Relaxation rate of a kinetically constrained spin chain

In equilibrium the sites of an infinite chain independently hold 0 or 1, with probabilities 2/5 and 3/5. Site i is redrawn at rate 1 in the surroundings 0·11, 1·00, 1·11 (the dot is site i), and is frozen otherwise. Bound the generator's gap Δ.

All bounds are rounded outwards (lower ones down, upper ones up). The percentage width comes from the printed bounds.

Minus the generator is H = Σhᵢ, where hᵢ = g(1 − average over site i), and the rate g depends on the context, which is written with a dot for that site. A site with 11 on its right is always mobile, so that string can spread to free any site, and only constants are invariant.

On 2 free sites (in parentheses) between fixed ones, the nonzero blocks of H are
0(00,01,10,11)11 (and 1 more with this spectrum): [[3,−3,0,0], [−2,5,0,−3], [0,0,3,−3], [0,−2,−2,4]]/5, characteristic polynomial x(x − 1)(5x² − 10x + 3), eigenvalues 0, (5 − √10)/5, 1, (5 + √10)/5
0(01,11)10 (and 3 more with this spectrum): [[3,−3], [−2,2]]/5, eigenvalues 0, 1
1(00,10,11)00: [[3,−3,0], [−2,5,−3], [0,−2,2]]/5, characteristic polynomial x(25x² − 50x + 19), eigenvalues 0, (5 − √6)/5, (5 + √6)/5

On 3 free sites, the slowest blocks of H are
0(000,001,010,011,100,101,110,111)11: [[3,−3,0,0,0,0,0,0], [−2,5,0,−3,0,0,0,0], [0,0,3,−3,0,0,0,0], [0,−2,−2,7,0,0,0,−3], [0,0,0,0,3,−3,0,0], [0,0,0,0,−2,5,0,−3], [0,0,0,0,0,0,3,−3], [0,0,0,−2,0,−2,−2,6]]/5, characteristic polynomial x(x − 1)(5x² − 10x + 3)(125x⁴ − 500x³ + 600x² − 240x + 27), eigenvalues 0, 0.187, (5 − √10)/5, 0.448, 1, …
0(010,011,100,110,111)00: [[3,−3,0,0,0], [−2,5,0,0,−3], [0,0,3,−3,0], [0,0,−2,5,−3], [0,−2,0,−2,4]]/5, characteristic polynomial x(25x² − 40x + 9)(25x² − 60x + 29), eigenvalues 0, (4 − √7)/5, (6 − √7)/5, (4 + √7)/5, (6 + √7)/5
1(000,010,011,100,110,111)00: [[3,0,0,−3,0,0], [0,3,−3,0,0,0], [0,−2,5,0,0,−3], [−2,0,0,5,−3,0], [0,0,0,−2,5,−3], [0,0,−2,0,−2,4]]/5, characteristic polynomial x(5x − 1)(x − 1)(5x − 9)(25x² − 50x + 19), eigenvalues 0, 1/5, (5 − √6)/5, 1, (5 + √6)/5, …

Upper bounds. A test function Σₓe^(ikx)uₓ gives Δ ≤ f/S, its Dirichlet form over its variance, per site. Below, [w] is 1 where the string w occurs and 0 elsewhere. For u = [101010] at k = π, f sums probability × rate × |change|² over one direction of each move that contributes: 10101(1→0)00 0.003318 × 2/5 × 1; 10101(1→0)11 0.007465 × 2/5 × 1. S is the Fourier sum of the covariances at all distances, and both come from unrounded values. The best few distinct bounds from each length of string, with k the best multiple of π/2 or π/3 for each u:
u | mean | covariance at distance 0, 1, … | k | S | f | Δ ≤
[0] | 2/5 | 6/25 | 0 | 6/25 | 342/3125 | 57/125
[00] | 4/25 | 84/625, 24/625 | 0 | 132/625 | 36/625 | 3/11
[10] | 6/25 | 114/625, −36/625 | π | 186/625 | 18/125 | 15/31
[000] | 8/125 | 936/15625, 336/15625, 96/15625 | 0 | 72/625 | 576/15625 | 8/25
[010] | 12/125 | 0.0868, −144/15625, 216/15625 | π | 2076/15625 | 468/15625 | 39/173
[1010] | 36/625 | 0.0543, −0.00332, 0.0105, −0.00332 | π | 34596/390625 | 1404/78125 | 195/961
[01010] | 72/3125 | 0.0225, −0.000531, 0.00500, −0.000531, … | π | 0.0362 | 0.00719 | 0.199
[101010] | 216/15625 | 0.0136, −0.000191, 0.00313, −0.000191, … | π | 0.02224 | 0.004313 | 0.194
Optimizing u on 2, 3, 7, 9 sites (2, 4, 64, 256 parameters, 0.4 s) gives Δ ≤ 0.269, 0.209, 0.111, 0.0942 at k = 0, π, π, π.

Lower bounds. Let εₘ be the least nonzero level of m consecutive terms with the worst fixed boundary. Terms more than 2 apart commute, so their products are ≥ 0, and ‖h‖ ≤ 1. Squaring the block and adding its translates, as Knabe did, then gives Δ ≥ (mεₘ − 2²)/(m − 2), which no length below makes positive. More flexibly, a semidefinite program makes Σᵢⱼhᵢhⱼ/(m − |i − j|) − γΣhᵢ/m + Y⊗1 − 1⊗Y ≥ 0 on the block, where Y acts on the excited states of m − 1 terms, within each class of strings that they connect. Over all translates Y cancels and only distant products are missing, so H² ≥ γH and Δ ≥ γ.
m | largest matrix | εₘ ≥ | that boundary | unknowns in Y | γ | seconds
3 | 8 | 0.1867 | 0…11 | 19 | fails (≈ −0.43) | 0.03
4 | 16 | 0.1177 | 0…11 | 100 | fails (≈ −0.15) | 0.06
5 | 32 | 0.0903 | 0…11 | 462 | fails (≈ −0.021) | 0.2
6 | 64 | 0.0749 | 0…11 | 1989 | 0.0125 | 3
7 | 128 | 0.0649 | 0…11 | 8268 | 0.0235 | 98
8 | 256 | 0.0581 | 0…11 | – | not run | 0.2

What mattered at m = 6. Each version of that inequality is limited by a worst block state (uncertified), whose products at distance 0, 1, … add up to about the best γ, in units of its energy. With Y = 0 it has 19, 23, 20, 19, 9, 10% of its energy on successive terms, whereas Y forces equal shares.
version | % of its energy in the leading contexts | products by distance | γ
Y = 0 | 0·11: 54, 1·11: 38, 1·00: 8 | 1.000, −0.409, −0.893, 0.070, 0.026, 0.002 | none
no products beyond distance 2 | 1·11: 54, 0·11: 34, 1·00: 12 | 1.000, −0.360, −0.825 | none
full | 0·11: 61, 1·11: 32, 1·00: 7 | 1.0000, −0.4833, −0.5945, 0.0664, 0.0200, 0.0040 | 0.0125

So 0.0235 ≤ Δ ≤ 0.0942, a width of 75% of the upper bound.